The quadrupole moment Θ_xx of HSN from energy bounds alone

HSN lies in the yz plane, with z pointing from S to N and H on the +y side. It has S–H = 1.44 Å, S–N = 1.51 Å and ∠HSN = 111°. Ĥ is the Coulomb Hamiltonian of 12 electrons (12 more are frozen) in 9 orbitals: 6a′² 7a′² 8a′² 9a′² 2a″² 10a′² of Hartree–Fock (RHF) in cc-pVDZ, and the 3 virtual combinations closest to the STO-3G space. Its rounded integrals define a finite-basis problem, not the continuum one. Energies are in mEh, with totals counted from E(RHF) = −452.445 Eh. The Fock levels are 6a′ −1218 (53% on N), 7a′ −843 (55% on S), 8a′ −600 (44% on S), 9a′ −525 (64% on N), 2a″ −481 (75% on S), 10a′ −381 (65% on N), 3a″ 152 (75% on N), 11a′ 335 (48% on S) and 12a′ 525 (56% on S). Percentages are uncertified weights of orbitals on atoms and, below, of vectors in excitations i → a of the RHF determinant (only the largest are listed).

ψ is the lowest of 1316 ¹A′ states (in Cs), and A is the quadrupole moment Θ_xx, ½Σq(3x² − r²) over all charges q, about the centre of nuclear charge (in ea₀²). Operators are projected on these states. Enclose ⟨A⟩ in ψ from the concavity of the lowest energy of Ĥ + λA, using a sharp floor under the second level and these trial states, found anew at each λ in fixed orbitals: configuration interaction truncated by excitation rank. Bounds are rounded outwards. Widths are taken from the printed bounds; other table entries, intermediate steps and diagnostics use unrounded values.

As exceptions, the worked example's bounds on ⟨A⟩, its δ, each λ* and ratios quoted in the text come from the printed numbers. The Ritz bound U is rounded up, and Temple's L down.

Shell by shell, RHF gives −17.096 (nuclei and frozen electrons) + 2×0.658 (6a′) + 2×1.929 (7a′) + 2×2.300 (8a′) + 2×2.645 (9a′) − 2×1.240 (2a″) + 2×2.888 (10a′) ≈ 1.26. A's spectrum lies between A₋ = −11.1 and A₊ = 14. With ψ as a trial state, the lowest ¹A′ level of Ĥ + λ(A − 1.3) obeys E₀(λ) ≤ E₀(0) + λ(⟨A⟩ − 1.3). So ⟨A⟩ is enclosed by a Ritz bound U ≥ E₀(0) and Temple's L = E − σ²/(β − E) ≤ E₀(±λ), where E and σ are a trial state's mean energy and spread. β is the second level (at λ = 0, 76% 10a′² → 3a″²) rounded down, and is proved by an untimed Cholesky factorization after lifting the lowest state. λ is in mEh per ea₀².

CISDT (396 functions) has U = −91.4. At λ = 50, L = −117.53 − 86.549²/(−44 + 117.53) ≈ −219.5, so ⟨A⟩ ≥ 1.3 + (−219.5 + 91.4)/50 ≈ −1.3. At λ = −50, L = −140.76 − 111.13²/(128 + 140.76) ≈ −186.8, so ⟨A⟩ ≤ 1.3 + (−91.4 + 186.8)/50 ≈ 3.3.
λ | E | σ | β | L | ⟨A⟩
−200 | −723.3 | 202 | −734 | none | –
−100 | −268.1 | 119 | −29 | −327.0 | ≤ 3.7
−50 | −140.8 | 111 | 128 | −186.8 | ≤ 3.3
−20 | −101.8 | 107 | 182 | −141.9 | ≤ 3.9
−10 | −95.1 | 104 | 187 | −133.6 | ≤ 5.6
0 | −91.4 | 101 | 161 | −132.2 | –
10 | −90.8 | 98.3 | 125 | −135.6 | ≥ −3.2
20 | −93.1 | 95.0 | 86 | −143.6 | ≥ −1.4
50 | −117.5 | 86.5 | −44 | −219.5 | ≥ −1.3
100 | −290.3 | 186 | −216 | −754.7 | ≥ −5.4
200 | −924.0 | 324 | −870 | −2866.6 | ≥ −12.6

Summed over excited states, the uncertified curvature −E₀″(0) is χ = 2×1.08²/309 (50% 2a″ → 3a″) + 2×0.999²/612 (47% 8a′ → 11a′) + 2×1.52²/759 (17% 10a′² → 11a′²) + 2×1.12²/881 (15% 9a′ 2a″ → 3a″ 12a′) + … ≈ 0.0301. If the uncertainty δ = U − L(0) = 40.8 and χ stayed constant, ±λ would give a width of 2δ/λ + χλ, which is least, 3.1, at λ* = √(81.6/0.0301) ≈ 52. At the two best λ, though, E − L is 100 and 46. Of the actual 4.6, rounding aside, about 62% comes from the errors of L, 34% from curvature and the rest from the error of U.

For each trial space, trying round λ in a range set by λ*, the excitation gap and A's spread, and with the width in units of 0.275, the distance from RHF's 1.263 to the uncertified true 1.538:
trial | dimension | ms each | δ | λ* | best λ tried | lower | upper | width
RHF | 1 | <0.1 | 830 | 230 | 20, −50 | A₋ | A₊ | 91
CISD | 106 | 1 | 63 | 65 | 20, −50 | −3.5 | 4.2 | 28
CISDT | 396 | 13 | 41 | 52 | ±50 | −1.3 | 3.3 | 17
CISDTQ | 891 | 110 | 2.0 | 12 | ±10 | 1.13 | 1.87 | 2.7
CISDTQ5 | 1216 | 240 | 0.39 | 5.1 | ±5 | 1.38 | 1.69 | 1.1

From CISDT to CISDTQ5, δ shrinks 110-fold and the width 15-fold. The RHF value, 1.263, is first excluded by CISDTQ5, and that proves that correlation in this space raises ⟨A⟩ by 0.11 to 0.43 ea₀². ⟨A⟩ is positive, as CISDTQ is the first to prove. Of the uncertified shift, 0.275, changes of occupation (chiefly 2a″ −0.069, 10a′ −0.038, 3a″ +0.085, 11a′ +0.057 and 12a′ +0.033) supply 0.130. The other 0.145 is off-diagonal, A_pq times the density matrix, with its largest terms from 2a″–3a″ (2×0.921×0.135 ≈ 0.25), 10a′–11a′ (2×0.820×0.0971 ≈ 0.16) and 8a′–11a′ (2×1.25×(−0.0486) ≈ −0.12).

Varying S–N, with new orbitals, CISDTQ5 gives:
S–N | RHF value | β − U | δ | λ | lower | upper
1.30 Å | 2.14 | 388 | 0.18 | ±5 | 2.18 | 2.38
1.51 Å | 1.26 | 257 | 0.39 | ±5 | 1.38 | 1.69
1.80 Å | 0.22 | 137 | 0.73 | ±5 | 0.26 | 0.78
2.00 Å | −0.31 | 94 | 1.6 | ±5 | −0.65 | 0.33
2.40 Å | −1.01 | 54 | 9.3 | 5, −10 | −4.6 | 0.0

So ⟨A⟩ falls at each step up to 1.80 Å.